Bounds on ground-state correlations in the t–J model on the stub chain at n = 1/2

Spin-½ electrons move on an infinite one-dimensional lattice with sites A, B and C in each cell, and the operators c are projected so that no site is doubly occupied. Each cell's bonds, with the far end's cell offset in brackets, are of two types:
  α (backbone): A–B, B–A(1)
  β (stubs): A–C
Coordination numbers are 3 for A, 2 for B, and 1 for C.

  H = Σ_bonds [−t T_ij + J(S_i·S_j − (1/4) n_i n_j)],

with T_ij = Σ_σ (c†_iσ c_jσ + h.c.), n_i = n_i↑ + n_i↓ and S_i the spin at i. Here t = 1 and J = 0.4. There are n = 1/2 electrons per site, or 3/2 per cell, and e is the ground-state energy per site. What can be proved about ⟨S(A0)·S(C0)⟩ and ⟨T(A0,B0)⟩ and about other local means, in any ground state averaged over the translations and point symmetries of H? Sites are named by position, so B1 is site B of cell 1.

Bounds and proved ranges are rounded outwards (lower ends down, upper ends up), and a tiny safety margin can shift even round values. Percentages and ratios come from the printed numbers.

Averaging also over spin rotations changes none of the means bounded here. The state's expectation values (moments) have the given density, and obey four more kinds of constraint. Minimizing and maximizing a mean over all symmetric moments that do so is a semidefinite program, whose dual certifies the range.

Positivity: ⟨O†O⟩ ≥ 0 for every O on one bond, and for all linear combinations of the following. Operators are taken from windows: those of radius 0 to 5, counted in bonds, around the site C0 hold 1, 2, 4, 6, 10 and 12 sites. The largest supplies c_i. That of radius 4 supplies S_i; n_i; c†_i c_j; c_i c_j; ñ_i c_j; S_i c_j; S_i S_j. Here a pair i, j is a bond; ñ_i = n_i − 2/3. Adjoints and all spin components are included. Positivity is also imposed for all O on the sites A0 B0 C0 A1 C1. These involve 744 moments and give e ≥ −0.6696.

Energy: a ground state lies below every trial state. Uncorrelated sites, filled at random, have energy −0.025. A Fermi sea with one fixed spin direction on each site (a net spin of 0.25 per site) gives e ≤ −0.5592. Matrix-product states of bond dimension 16, 40 and 100 give e ≤ −0.6482, −0.6495 and −0.6498. So the moments' energy is held below −0.6498.

Stationarity: ⟨[H, O]⟩ = 0 for every number-conserving O. A search among O of low degree gave ten independent equations with no new moments, raising the bound to −0.6689. Examples follow. We write S_ij = ½ c†_i σ c_j + h.c. (σ being the Pauli matrices).
O = Σ_σ c†_iσ c_jσ − h.c., with i = B1, j = A1, gives after merging equivalent terms
  −2⟨n(A1)⟩ + 2⟨n(B1)⟩ + ⟨T(B1,C1)⟩ − ⟨T(A1,A2)⟩ + ⟨T(B0,B1)⟩ − 0.5⟨n(A1) T(B1,C1)⟩ + 0.1⟨n(C1) T(A1,B1)⟩ + 2⟨S(A1)·S(B1,C1)⟩ − 0.4⟨S(C1)·S(A1,B1)⟩ − 0.1⟨n(A1) T(B1,A2)⟩ + 0.5⟨n(B1) T(A1,A2)⟩ + 0.4⟨S(A1)·S(B1,A2)⟩ − 2⟨S(B1)·S(A1,A2)⟩ + 0.1⟨n(B0) T(A1,B1)⟩ − 0.5⟨n(A1) T(B0,B1)⟩ − 0.4⟨S(B0)·S(A1,B1)⟩ + 2⟨S(A1)·S(B0,B1)⟩ = 0.
Without stationarity, the moments found at the lowest and highest ⟨S(A0)·S(C0)⟩ make it −0.25 and 0.03.
O = Σ_σ c†_iσ c_jσ − h.c., with i = C0, j = A0, gives after merging equivalent terms
  −2⟨n(A0)⟩ + 2⟨n(C0)⟩ + 2⟨T(B0,C0)⟩ − ⟨n(A0) T(B0,C0)⟩ + 0.2⟨n(B0) T(A0,C0)⟩ + 4⟨S(A0)·S(B0,C0)⟩ − 0.8⟨S(B0)·S(A0,C0)⟩ = 0.
From the best trial state's unrounded means these terms are about −1.07, 0.90, 0.84, −0.18, 0.07, −0.69 and 0.13, which cancel to two decimals. Without stationarity, the moments found at the lowest and highest ⟨S(A0)·S(C0)⟩ make it 0.02 and 0.05.

Stability: the state is a ground state of H − μN for some chemical potential μ, so ⟨O†[H − μN, O]⟩ ≥ 0. This is imposed for linear combinations of one-site operators from the window of radius 4. Since μ is unknown, they have to conserve N. For Hermitian O it is the sum rule ⟨[O, [H, O]]⟩ ≥ 0:
  O = n(A0) gives 2⟨T(A0,B0)⟩ + ⟨T(A0,C0)⟩ ≥ 0;
  O = Sᶻ(A0) gives 0.5⟨T(A0,B0)⟩ − (8/15)⟨S(A0)·S(B0)⟩ + 0.25⟨T(A0,C0)⟩ − (4/15)⟨S(A0)·S(C0)⟩ ≥ 0.

The table has the proved ranges as constraints are added, and then as some are weakened again.
constraints | ⟨S(A0)·S(C0)⟩ | ⟨T(A0,B0)⟩ | seconds
single bonds and energy | −0.448 to 0.131 | 0.333 to 1.000 | <0.1
positivity and energy | −0.174 to 0.004 | 0.477 to 0.637 | 4
+ stationarity | −0.161 to −0.009 | 0.480 to 0.634 | 4
+ stability | −0.161 to −0.009 | 0.480 to 0.634 | 4
all four, with the mean-field ceiling −0.5592 | −0.285 to 0.070 | 0.284 to 0.662 | 4
no energy ceiling | −0.453 to 0.141 | −0.001 to 0.663 | 3
no energy ceiling and no stability | −0.453 to 0.154 | −0.663 to 0.663 | 4
For ⟨S(A0)·S(C0)⟩, stationarity narrows the range by 15%. With no ceiling it is 3.9 times as wide. For ⟨T(A0,B0)⟩, stationarity narrows the range by 3.8%. With no ceiling it is 4.3 times as wide, and there stability cuts 50% of the range.

With all constraints, the proved ranges are these, beside uncertified values.
mean | bonds apart | proved range | best trial state | mean field
⟨n(C0)⟩ | 0 | 0.364 to 0.539 | 0.450 | 0.500
⟨n(B0)⟩ | 0 | 0.425 to 0.594 | 0.514 | 0.500
⟨n(A0)⟩ | 0 | 0.499 to 0.581 | 0.536 | 0.500
⟨T(A0,B0)⟩ | 1 | 0.480 to 0.634 | 0.550 | 0.517
⟨T(A0,C0)⟩ | 1 | 0.520 to 0.814 | 0.688 | 0.643
⟨T(B0,C0)⟩ | 2 | 0.251 to 0.543 | 0.418 | 0.000
⟨T(A0,A1)⟩ | 2 | −0.024 to 0.312 | 0.176 | 0.000
⟨T(B0,B1)⟩ | 2 | −0.047 to 0.554 | 0.290 | 0.000
⟨S(A0)·S(C0)⟩ | 1 | −0.161 to −0.009 | −0.085 | 0.037
⟨S(A0)·S(B0)⟩ | 1 | −0.145 to −0.033 | −0.089 | 0.046
⟨S(B0)·S(C0)⟩ | 2 | −0.149 to 0.003 | −0.082 | 0.063
⟨S(B0)·S(B1)⟩ | 2 | −0.244 to 0.205 | −0.033 | 0.063
⟨S(A0)·S(A1)⟩ | 2 | −0.153 to 0.059 | −0.033 | 0.063
⟨n(A0) n(B0)⟩ | 1 | 0.149 to 0.281 | 0.215 | 0.183
⟨n(A0) n(C0)⟩ | 1 | 0.055 to 0.224 | 0.139 | 0.147
⟨n(B0) n(B1)⟩ | 2 | 0.108 to 0.407 | 0.246 | 0.250

The sign of the spin correlation is antiferromagnetic for ⟨S(A0)·S(C0)⟩ and ⟨S(A0)·S(B0)⟩, and left open for ⟨S(B0)·S(C0)⟩, ⟨S(B0)·S(B1)⟩ and ⟨S(A0)·S(A1)⟩. The ranges exclude the mean-field value of ⟨T(B0,C0)⟩, ⟨S(A0)·S(C0)⟩, ⟨S(A0)·S(B0)⟩, ⟨S(B0)·S(C0)⟩ and ⟨S(A0)·S(A1)⟩. The energy itself is known to 3.1% of the 0.6248 gained over the uncorrelated sites: −0.6689 ≤ e ≤ −0.6498.